Three proposed lower bounds for one electron and charges 2 and 1/2 at R = 0.55

In atomic units and in the continuum, h = −∇²/2 − 2/r₁ − 1/(2r₂), with the centres fixed 0.55 apart. E is its lowest level.
Test these claims.
(a) The 1s orbital of the first centre is that atom's exact ground state, so perturbing it to first order gives E ≥ −2 − (1/2)·(1 − 2.1·e^(−2.2))/0.55.
(b) Each centre binds the electron by at most its own 1s energy, so E ≥ −2 − 1/8.
(c) exp(−2r₁ − r₂/2) has the local energy −17/8 − cos θ, with θ the angle at the electron. Where r₁ = r₂ = 0.55, θ = 60°, and the electron is mostly closer, so E ≥ −17/8 − 1/2.

Final and intermediate bounds are rounded outwards (lower ones down, upper ones up) unless marked otherwise, with their coefficients and those of P rounded in the safe direction. The gap comes from the printed bounds.

1. A bound that holds. Put ξ = (r₁ + r₂)/0.55, η = (r₂ − r₁)/0.55, x = (1 − η)/2 and ψ = (ξ + c)^σ·e^(βη − pξ)P(x), with σ = 1.375/(2p) − 1. Then hψ/ψ + 2p²/0.55² = (GP/P − f)/(2r₁r₂), where y = 1/(ξ + c),
f = σ[2pc + σ + 1 − 2(p(c² − 1) + cσ)y + (σ − 1)(c² − 1)y²] and GP = x(1 − x)(4(p² − β²)P + 4βP′ − P″) + (1 − 2x)((2β − 0.825)P − P′).
By Barta's inequality, P > 0 and GP ≥ P·max f prove that h is at least −2p²/R², with R the distance between the centres. P comes from the power series, and a polynomial is nonnegative on [0, 1] if its coefficients' running sums are.
At p = 0.65, σ = 1.375/1.3 − 1 ≈ 0.057692, and c = 0.97 gives f ≤ 0.1338 − 0.0020y + 0.0033y² ≤ 0.1338 for 0 < y ≤ 1/1.97.
With β = 0.4, P = 1 − 0.159x + 0.138x² has GP − 0.1338P = 0.0002 + 0.0008492x + 0.2771856x² − 0.12285x³ − 0.1449x⁴, with running sums 0.0002, 0.0010492, 0.2782348, 0.1553848, 0.0104848.
So E ≥ −2·0.65²/0.55² = −338/121 ≥ −2.7934.

2. A trial state. Take e^(−0.63ξ)Y with Y = 1 + 0.44η + 0.1η². The volume element is (ξ² − η²)dξ dη. So for charges Z₁ and Z₂ and a decay rate w in ξ, ⟨h⟩ = 2⟨w²(ξ² − 1) + (1 − η²)Y′²/Y² − R(Z₁ + Z₂)ξ − R(Z₁ − Z₂)η⟩/(R²⟨ξ² − η²⟩), with separate averages over ξ and η. The weight e^(−1.26ξ) on ξ > 1 gives ⟨ξ⟩ = 113/63 and ⟨ξ²⟩ = 15269/3969. Also
Y² = 1 + 0.88η + 0.3936η² + 0.088η³ + 0.01η⁴ and (1 − η²)Y′² = 0.1936 + 0.176η − 0.1536η² − 0.176η³ − 0.04η⁴.
The weight Y² has mean 1.1332 on |η| < 1, and gives ⟨η⟩ = 2332/8499, ⟨η²⟩ ≈ 0.364880 and ⟨(1 − η²)Y′²/Y²⟩ = 336/2833. So
⟨h⟩ ≈ 2(0.63²·2.84706 + 0.118602 − 1.375·1.79365 − 0.825·0.274385)/(0.55²(3.84706 − 0.364880)), and ⟨h⟩ ≤ −2.7417.

3. The claims.
(a) comes to −2.6976 (rounded down), and is false: the trial state lies at least 0.0441 below it. E is concave in the second charge, so its tangent is an upper bound.
(b) comes to −2.125, and is false: the trial state lies at least 0.6167 below it. Each 1s energy uses the whole kinetic energy, and h has it only once.
(c) comes to −2.625, and is false: the trial state lies at least 0.1167 below it. Barta's bound needs the least local energy anywhere, however unlikely the place. On the axis beyond either centre θ = 0, which gives −25/8.

Result: −2.7934 ≤ E ≤ −2.7417. The gap is 1.9% of the trial state's total binding, 2.7417.